The ground-state spin of Fe₄Cu₄ as a doubly bridged double cubane

Sites 1, 2, 7, 8 are Fe³⁺ (s = 5/2); sites 3, 4, 5, 6 are Cu²⁺ (s = 1/2). H = Σ J Sᵢ·Sⱼ over 14 bonds (model values, cm⁻¹):
J = 60 on 3–4, 5–6
J = 40 on 1–3, 1–4, 2–3, 2–4, 5–7, 5–8, 6–7, 6–8
J = 20 on 3–6, 4–5
J = 10 on 1–2, 7–8
Without diagonalizing, which total spin from 0 to 12 has the least energy E(S)? M is the total Sᶻ.

Bounds are rounded outwards (lower ones down, upper ones up). Differences and the percentage come from the printed bounds.

Lieb–Mattis fails on the loop 1–2–3–1, with its 3 antiferromagnetic bonds. A best collinear state turns 3, 4, 7, 8 down and frustrates 1–2, 3–4, 5–6, 7–8, for an energy −565 + 2×155 = −255 and |M| = 0.

S(A) sums the spins on the sites A, and a ⊗ b → c gives the sizes of two spins and of their sum. In a coupled state Sᵢ acts as gᵢS(A) (projection theorem), with g = 1 at first. Joining A to B adds the energy K times the product S(A)·S(B), where K = Σ J gᵢgⱼ over the bonds between them:
  Align S(3,4) to 1: g = 1/2, inner bonds 60×0.25 = 15.
  Align S(5,6) to 1: g = 1/2, inner bonds 60×0.25 = 15.
  S₁ with S₂, 5/2 ⊗ 5/2 → 4: product (20 − 8.75 − 8.75)/2 = 1.25, K = 10, energy 12.5; g scales by 1/2 and 1/2.
  S(1,2) with S(3,4), 4 ⊗ 1 → 3: product (12 − 20 − 2)/2 = −5, K = 4×40×(1/2)×(1/2) = 40, energy −200; g scales by (20 − 5)/12 = 5/4 and −1/4.
  S(1,2,3,4) with S(5,6), 3 ⊗ 1 → 4: product (20 − 12 − 2)/2 = 3, K = 2×20×(−1/8)×(1/2) = −2.5, energy −7.5; g scales by (12 + 3)/20 = 3/4 and 1/4.
  S₇ with S₈, 5/2 ⊗ 5/2 → 4: product (20 − 8.75 − 8.75)/2 = 1.25, K = 10, energy 12.5; g scales by 1/2 and 1/2.
  S(1…6) with S(7,8), 4 ⊗ 4 → 0: product (0 − 20 − 20)/2 = −20, K = 4×40×(1/8)×(1/2) = 10, energy −200.
So min E ≤ 2×15 + 2×12.5 − 2×200 − 7.5 = −352.5, with S = 0. A matrix-product state certifies E(0) ≤ −353.16. Any sector with a lower bound above that is out.

Split H − 200M into solvable pieces, whose minima add up to a lower bound. M′ is a piece's own M:
  −30 S₁·S₂ is least at 5/2 ⊗ 5/2 → 5: 30×(−6.25) = −187.5; likewise S₇·S₈
  20 S(1,2,3,4)² − 200M′ is least at spin 4: 20×20 − 200×4 = −400; likewise S(5,6,7,8)²
  20 S(3,5)·S(4,6) is least at 1 ⊗ 1 → 0: 20×(−2) = −40
Bonds in several pieces get their full J: 40 − 30 = 10 on 1–2; 40 + 20 = 60 on 3–4 (and bonds equivalent by symmetry). The pieces' fields total 200 on every site. Subtract the squares' s(s+1) terms, 760. The sum is −2×187.5 − 2×400 − 40 − 760 = −1975, so at M = S, E(S) ≥ −1975 + 200S. That reaches −353.16 at S ≈ 8.11, and excludes S ≥ 9.

A moment bound minimizes ⟨H⟩ requiring only ⟨O†O⟩ ≥ 0 for spin polynomials O of a given degree (at degree 3, scalars and vectors on connected sites), and that S² acts as S(S+1) in the moments used. Optimality adds two facts about a sector's lowest state: ⟨[H, Sᵢ·Sⱼ×Sₖ]⟩ = 0, and ⟨[O, [H, O]]⟩ ≥ 0 for O = Σ c Sᵢ·Sⱼ. Certified bounds on E(S) (costs are for S = 0), with a dash where one wasn't run:
S | multiplets | degree 1 (7 moments, <0.1 s) ≥ | degree 2 (50, <0.1 s) ≥ | + optimality (50, <0.1 s) ≥ | + degree 3 (126, 0.2 s) ≥ | trial ≤
0 | 78 | −584.76 | −355.43 | −355.42 | −355.42 | −353.16
1 | 216 | −583.43 | −354.70 | −354.69 | −354.67 | −352.57
2 | 312 | −580.73 | −353.24 | −353.22 | −353.17 | −351.37
3 | 360 | −576.57 | −351.06 | – | – | –
4 | 360 | −570.81 | −348.14 | – | – | –
5 | 316 | −563.21 | −344.50 | – | – | –
6 | 244 | −553.35 | −340.03 | – | – | –
7 | 168 | −540.43 | −331.95 | – | – | –
8 | 104 | −512.99 | −318.98 | – | – | –
The spins not listed are already excluded.

Degree 1 removes none; degree 2 removes S = 3 to 8; optimality removes none; degree 3 removes none. E(0) is enclosed to 2.26 cm⁻¹ (0.64% of 353.16). The bounds don't decide among S = 0, 1 and 2. The trial energy for S = 1 is 0.59 cm⁻¹ above that for 0, and E(1) is enclosed to 2.1.

Uncertified, symmetrized ⟨Sᵢ·Sⱼ⟩ at S = 0 in the last relaxation (trial state in brackets), for one bond of each symmetry class: −0.76 (1.25) on 1–2, −1.13 (−1.25) on 1–3, 0.25 (0.25) on 3–4, −0.22 (−0.22) on 3–6.